The one-dimensional soft-Coulomb model of H₄

Four electrons on a continuous line repel by w(r) = 1/√(r² + 0.25), in atomic units. Fixed nuclei of charges 1, 1, 1 and 1 at x = −4.5, −2.5, 1.5 and 4.5 attract each with v(x) = −1/√((x + 4.5)² + 0.25) − 1/√((x + 2.5)² + 0.25) − 1/√((x − 1.5)² + 0.25) − 1/√((x − 4.5)² + 0.25). E is the lowest triplet. Nuclear repulsion is not included.

Bounds, including those on v and orbital energies, are rounded outwards (lower ones down, upper ones up). Gaps come from the printed numbers.

Cutting the line at ±11 with Neumann conditions can only lower E, and v ≥ −0.416 outside. With one, two, three or four electrons out there, their repulsion dropped and the rest bounded as below, the energy is at least −5.270 − 0.416 = −5.686, −4.020 − 2 × 0.416 = −4.852, −2.236 − 3 × 0.416 = −3.484 or −4 × 0.416 = −1.664. So a lower bound for |x| < 11 holds on the whole line, up to −5.686.

At the nuclei, v(−4.5) = −2 − 1/√4.25 − 1/√36.25 − 1/√81.25 = −2.762, v(−2.5) = −1/√4.25 − 2 − 1/√16.25 − 1/√49.25 = −2.876, v(1.5) = −1/√36.25 − 1/√16.25 − 2 − 1/√9.25 = −2.743 and v(4.5) = −1/√81.25 − 1/√49.25 − 1/√9.25 − 2 = −2.582. Inside the cuts, orbitals 1 to 6 have energies of at least −2.236, −1.982, −1.758, −1.721, −1.126, −0.878. Dropping w gives E ≥ −2 × 2.236 − 1.982 − 1.758 = −8.212.

A preliminary trial state gives E ≤ −6.24. Bazley's inequality w ≥ P[P(w + c)⁻¹P]⁻¹P − c holds for any projection P and shift c > 0. If P keeps the orbital products with energy under the cutoff −6.24 + 6c, all others stay at or above −6.24, and a finite matrix gives the bound. Projected singly, the pairs in the orbitals (1,1,2,3), even or odd under exchange, would trade means for harmonic means:
pair | number | ⟨w⟩ | 1/⟨1/(w + 0.02)⟩ − 0.02
(1,1) even | 1 | 1.039 | 0.777
(1,2) odd | 1.5 | 0.218 − 0.007 ≈ 0.211 | 0.192
(1,2) even | 0.5 | 0.218 + 0.007 ≈ 0.225 | 0.194
(1,3) odd | 1.5 | 0.426 − 0.123 ≈ 0.303 | 0.197
(1,3) even | 0.5 | 0.426 + 0.123 ≈ 0.549 | 0.219
(2,3) odd | 1 | 0.451 − 0.136 ≈ 0.315 | 0.249
First order is about −8.212 + 1.039 + 1.5 × 0.211 + 0.5 × 0.225 + 1.5 × 0.303 + 0.5 × 0.549 + 0.315 ≈ −5.700. The cutoff −6.12 keeps 148 triplets and gives −6.291. The best trial state's main configurations in the first eight orbitals have these uncertified weights.
orbitals | energy | in that matrix's lowest state | in the best trial state
(1,1,2,3) | −2 × 2.236 − 1.982 − 1.758 = −8.212 | 0.5201 | 0.4970
(1,1,2,4) | −2 × 2.236 − 1.982 − 1.721 = −8.175 | 0.3137 | 0.2999
(2,3,4,4) | −1.982 − 1.758 − 2 × 1.721 = −7.182 | 0.0430 | 0.0550
(2,3,3,4) | −1.982 − 2 × 1.758 − 1.721 = −7.219 | 0.0289 | 0.0367
(1,2,3,4) | −2.236 − 1.982 − 1.758 − 1.721 = −7.697 | 0.0308 | 0.0309
(1,2,3,6) | −2.236 − 1.982 − 1.758 − 0.878 = −6.854 | 0.0078 | 0.0108
(1,2,3,5) | −2.236 − 1.982 − 1.758 − 1.126 = −7.102 | 0.0076 | 0.0100
all others | – | 0.0481 | 0.0597

Rayleigh–Ritz with walls at ±11 gives upper bounds, and gaps are relative to w's effect, 1.95.
c | cutoff | Neumann states | lower | upper | gap | time
0.02 | −6.12 | 148 | −6.291 | −6.251 | 2.1% | 90 ms
0.15 | −5.34 | 379 | −6.277 | −6.257 | 1.0% | 0.18 s
0.3 | −4.44 | 967 | −6.2704 | −6.2603 | 0.52% | 0.65 s
So −6.2704 ≤ E ≤ −6.2603. The trial state has ⟨Σw⟩ ≈ 1.74 and largest natural occupations 1.773, 0.999, 0.999, 0.221, with 1.01, 0.99, 1.00 and 1.00 electrons nearest to x = −4.5, −2.5, 1.5 and 4.5.

Moving the four nuclei gives:
spacings | nuclear repulsion | that plus E
1, 3, 2 | 2.3215 | [−4.917, −4.884]
1.5, 3.5, 2.5 | 1.8057 | [−4.881, −4.851]
2, 4, 3 | 1.48146 | [−4.7890, −4.7788]
2.5, 4.5, 3.5 | 1.2583 | [−4.7362, −4.7298]
3.5, 5.5, 4.5 | 0.9696 | [−4.70472, −4.70383]
The total rises at each step outwards.